Masses 1, 2, 5 and 10 with charges 1, 2, 1 and 3 in a 3D trap, at coupling 0.2

In the 3D continuum (ħ = 1), with no exchange symmetry imposed,
H = p₁²/2 + p₂²/4 + p₃²/10 + p₄²/20 + r₁²/2 + r₂² + r₃²/2 + 3r₄²/2 + 0.4/r₁₂ + 0.2/r₁₃ + 0.6/r₁₄ + 0.4/r₂₃ + 1.2/r₂₄ + 0.6/r₃₄.
Bound the lowest energy E.

Final and intermediate bounds are rounded outwards (lower ones down, upper ones up), with their coefficients rounded in the safe direction. Gaps come from the printed bounds.

1. No repulsion. Dropping the positive repulsion leaves independent oscillators, so E ≥ (3/2)(1 + 1 + √5/5 + √30/10) ≥ 4.492.

2. Tangents. By convexity in r², g/r ≥ 3g/(2d) − gr²/(2d³):
d = 1.7: 0.4/r₁₂ ≥ 0.3529 − 0.082r₁₂²/2
d = 2: 0.2/r₁₃ ≥ 0.15 − 0.025r₁₃²/2
d = 1.5: 0.6/r₁₄ ≥ 0.6 − 0.178r₁₄²/2
d = 1.4: 0.4/r₂₃ ≥ 0.4285 − 0.146r₂₃²/2
d = 1.3: 1.2/r₂₄ ≥ 1.3846 − 0.547r₂₄²/2
d = 1.2: 0.6/r₃₄ ≥ 0.75 − 0.348r₃₄²/2
The potential is then at least 3.666 + Σ Kᵢⱼrᵢ·rⱼ/2, with K = [0.715, 0.082, 0.025, 0.178; 0.082, 1.225, 0.146, 0.547; 0.025, 0.146, 0.481, 0.348; 0.178, 0.547, 0.348, 1.927].

3. A sum of squares. For symmetric B and the mass matrix M, Σ ‖(∇ⱼ + (Br)ⱼ)ψ‖²/(2mⱼ) ≥ 0 says that the kinetic energy plus r·BM⁻¹Br/2 is at least (3/2)Σ Bᵢᵢ/mᵢ. B = [0.83, 0.05, 0.01, 0.13; 0.05, 1.54, 0.12, 0.45; 0.01, 0.12, 1.48, 0.45; 0.13, 0.45, 0.45, 4.19] leaves
K − BM⁻¹B = [0.02314, −0.00409, 0.00489, 0.00348; −0.00409, 0.01357, −0.00267, −0.00535; 0.00489, −0.00267, 0.01537, −0.00205; 0.00348, −0.00535, −0.00205, 0.01274],
which is diagonally dominant, hence nonnegative. Dropping it, E ≥ 3.666 + (3/2)(0.83 + 1.54/2 + 1.48/5 + 4.19/10) ≥ 7.138.

4. A Gaussian trial state. In exp(−r·Cr/20), ⟨pᵢ²⟩ = 0.15Cᵢᵢ, and each Cartesian component has the covariance 5C⁻¹. A component of rᵢⱼ has the variance σ² = 5(C⁻¹ᵢᵢ + C⁻¹ⱼⱼ − 2C⁻¹ᵢⱼ), and ⟨1/rᵢⱼ⟩ = √(2/π)/σ. Take C = [8, 1, 0, 2; 1, 14, 1, 6; 0, 1, 14, 5; 2, 6, 5, 39], whose leading minors are 8, 111, 1546, 53503, with C⁻¹ = [6811, −363, 137, −311; −363, 4112, −78, −604; 137, −78, 4009, −509; −311, −604, −509, 1546]/53503.
Kinetic energy: 0.075(8 + 14/2 + 14/5 + 39/10) = 1.6275
Trap: (15/2)(6811 + 2·4112 + 4009 + 3·1546)/53503 ≤ 3.3198
Repulsion: √(21401.2/π)·(0.4/√11649 + 0.2/√10546 + 0.6/√8979 + 0.4/√8277 + 1.2/√6866 + 0.6/√6573) ≤ 3.1583
So E ≤ 1.6275 + 3.3198 + 3.1583 ≤ 8.106.

Result: 7.138 ≤ E ≤ 8.106. The gap is 26.8% of the trial energy's rise above step 1, 3.614.

Second case. With no exchange symmetry imposed,
H = p₁²/2 + p₂²/4 + p₃²/10 + p₄²/20 + r₁²/2 + r₂² + r₃²/2 + 3r₄²/2 + 1/r₁₂ + 0.5/r₁₃ + 1.5/r₁₄ + 1/r₂₃ + 3/r₂₄ + 1.5/r₃₄.

1. No repulsion. Dropping the positive repulsion leaves independent oscillators, so E ≥ (3/2)(1 + 1 + √5/5 + √30/10) ≥ 4.49.

2. Tangents. By convexity in r², g/r ≥ 3g/(2d) − gr²/(2d³):
d = 2: 1/r₁₂ ≥ 0.75 − 0.125r₁₂²/2
d = 2: 0.5/r₁₃ ≥ 0.375 − 0.063r₁₃²/2
d = 1.7: 1.5/r₁₄ ≥ 1.323 − 0.306r₁₄²/2
d = 1.7: 1/r₂₃ ≥ 0.882 − 0.204r₂₃²/2
d = 1.6: 3/r₂₄ ≥ 2.812 − 0.733r₂₄²/2
d = 1.5: 1.5/r₃₄ ≥ 1.5 − 0.445r₃₄²/2
The potential is then at least 7.642 + Σ Kᵢⱼrᵢ·rⱼ/2, with K = [0.506, 0.125, 0.063, 0.306; 0.125, 0.938, 0.204, 0.733; 0.063, 0.204, 0.288, 0.445; 0.306, 0.733, 0.445, 1.516].

3. A sum of squares. B = [0.69, 0.08, 0.04, 0.27; 0.08, 1.31, 0.18, 0.7; 0.04, 0.18, 1.02, 0.7; 0.27, 0.7, 0.7, 3.3] leaves
K − BM⁻¹B = [0.01909, −0.00294, 0.00114, −0.003; −0.00294, 0.01807, −0.00282, −0.0033; 0.00114, −0.00282, 0.01312, −0.0026; −0.003, −0.0033, −0.0026, 0.0111],
which is diagonally dominant, hence nonnegative. Dropping it, E ≥ 7.642 + (3/2)(0.69 + 1.31/2 + 1.02/5 + 3.3/10) ≥ 10.46.

4. A Gaussian trial state. Take C = [6, 1, 1, 3; 1, 12, 2, 8; 1, 2, 10, 6; 3, 8, 6, 31], whose leading minors are 6, 71, 678, 15442, with C⁻¹ = [2716, −56, −126, −224; −56, 1559, −77, −382; −126, −77, 1757, −308; −224, −382, −308, 678]/15442.
Kinetic energy: 0.075(6 + 12/2 + 10/5 + 31/10) ≤ 1.283
Trap: (15/2)(2716 + 2·1559 + 1757 + 3·678)/15442 ≤ 4.675
Repulsion: √(6176.8/π)·(1/√4387 + 0.5/√4725 + 1.5/√3842 + 1/√3470 + 3/√3001 + 1.5/√3051) ≤ 6.451
So E ≤ 1.283 + 4.675 + 6.451 ≤ 12.41.

Result: 10.46 ≤ E ≤ 12.41. The gap is 24.6% of the trial energy's rise above step 1, 7.92.

Third case. With no exchange symmetry imposed,
H = p₁²/2 + p₂²/4 + p₃²/10 + p₄²/20 + r₁²/2 + r₂² + r₃²/2 + 3r₄²/2 + 2/r₁₂ + 1/r₁₃ + 3/r₁₄ + 2/r₂₃ + 6/r₂₄ + 3/r₃₄.

1. No repulsion. As in the last case.

2. Tangents. By convexity in r², g/r ≥ 3g/(2d) − gr²/(2d³):
d = 2.2: 2/r₁₂ ≥ 1.363 − 0.188r₁₂²/2
d = 2: 1/r₁₃ ≥ 0.75 − 0.125r₁₃²/2
d = 2: 3/r₁₄ ≥ 2.25 − 0.375r₁₄²/2
d = 2: 2/r₂₃ ≥ 1.5 − 0.25r₂₃²/2
d = 2: 6/r₂₄ ≥ 4.5 − 0.75r₂₄²/2
d = 2: 3/r₃₄ ≥ 2.25 − 0.375r₃₄²/2
The potential is then at least 12.613 + Σ Kᵢⱼrᵢ·rⱼ/2, with K = [0.312, 0.188, 0.125, 0.375; 0.188, 0.812, 0.25, 0.75; 0.125, 0.25, 0.25, 0.375; 0.375, 0.75, 0.375, 1.5].

3. A sum of squares. B = [0.52, 0.14, 0.13, 0.37; 0.14, 1.2, 0.25, 0.73; 0.13, 0.25, 0.92, 0.46; 0.37, 0.73, 0.46, 3.23] leaves
K − BM⁻¹B = [0.01473, −0.00231, −0.00104, 0.00003; −0.00231, 0.00661, 0.00222, 0.00141; −0.00104, 0.00222, 0.01141, 0.00243; 0.00003, 0.00141, 0.00243, 0.01104],
which is diagonally dominant, hence nonnegative. Dropping it, E ≥ 12.613 + (3/2)(0.52 + 1.2/2 + 0.92/5 + 3.23/10) ≥ 15.05.

4. A Gaussian trial state. Take C = [6, 1, 2, 3; 1, 11, 2, 10; 2, 2, 8, 6; 3, 10, 6, 26], whose leading minors are 6, 65, 460, 6624, with C⁻¹ = [1228, 16, −242, −92; 16, 928, 40, −368; −242, 40, 1051, −230; −92, −368, −230, 460]/6624.
Kinetic energy: 0.075(6 + 11/2 + 8/5 + 26/10) ≤ 1.178
Trap: (15/2)(1228 + 2·928 + 1051 + 3·460)/6624 ≤ 6.245
Repulsion: √(2649.6/π)·(2/√2124 + 1/√2763 + 3/√1872 + 2/√1899 + 6/√2124 + 3/√1971) ≤ 10.903
So E ≤ 1.178 + 6.245 + 10.903 ≤ 18.33.

Result: 15.05 ≤ E ≤ 18.33. The gap is 23.7% of the trial energy's rise above step 1, 13.84.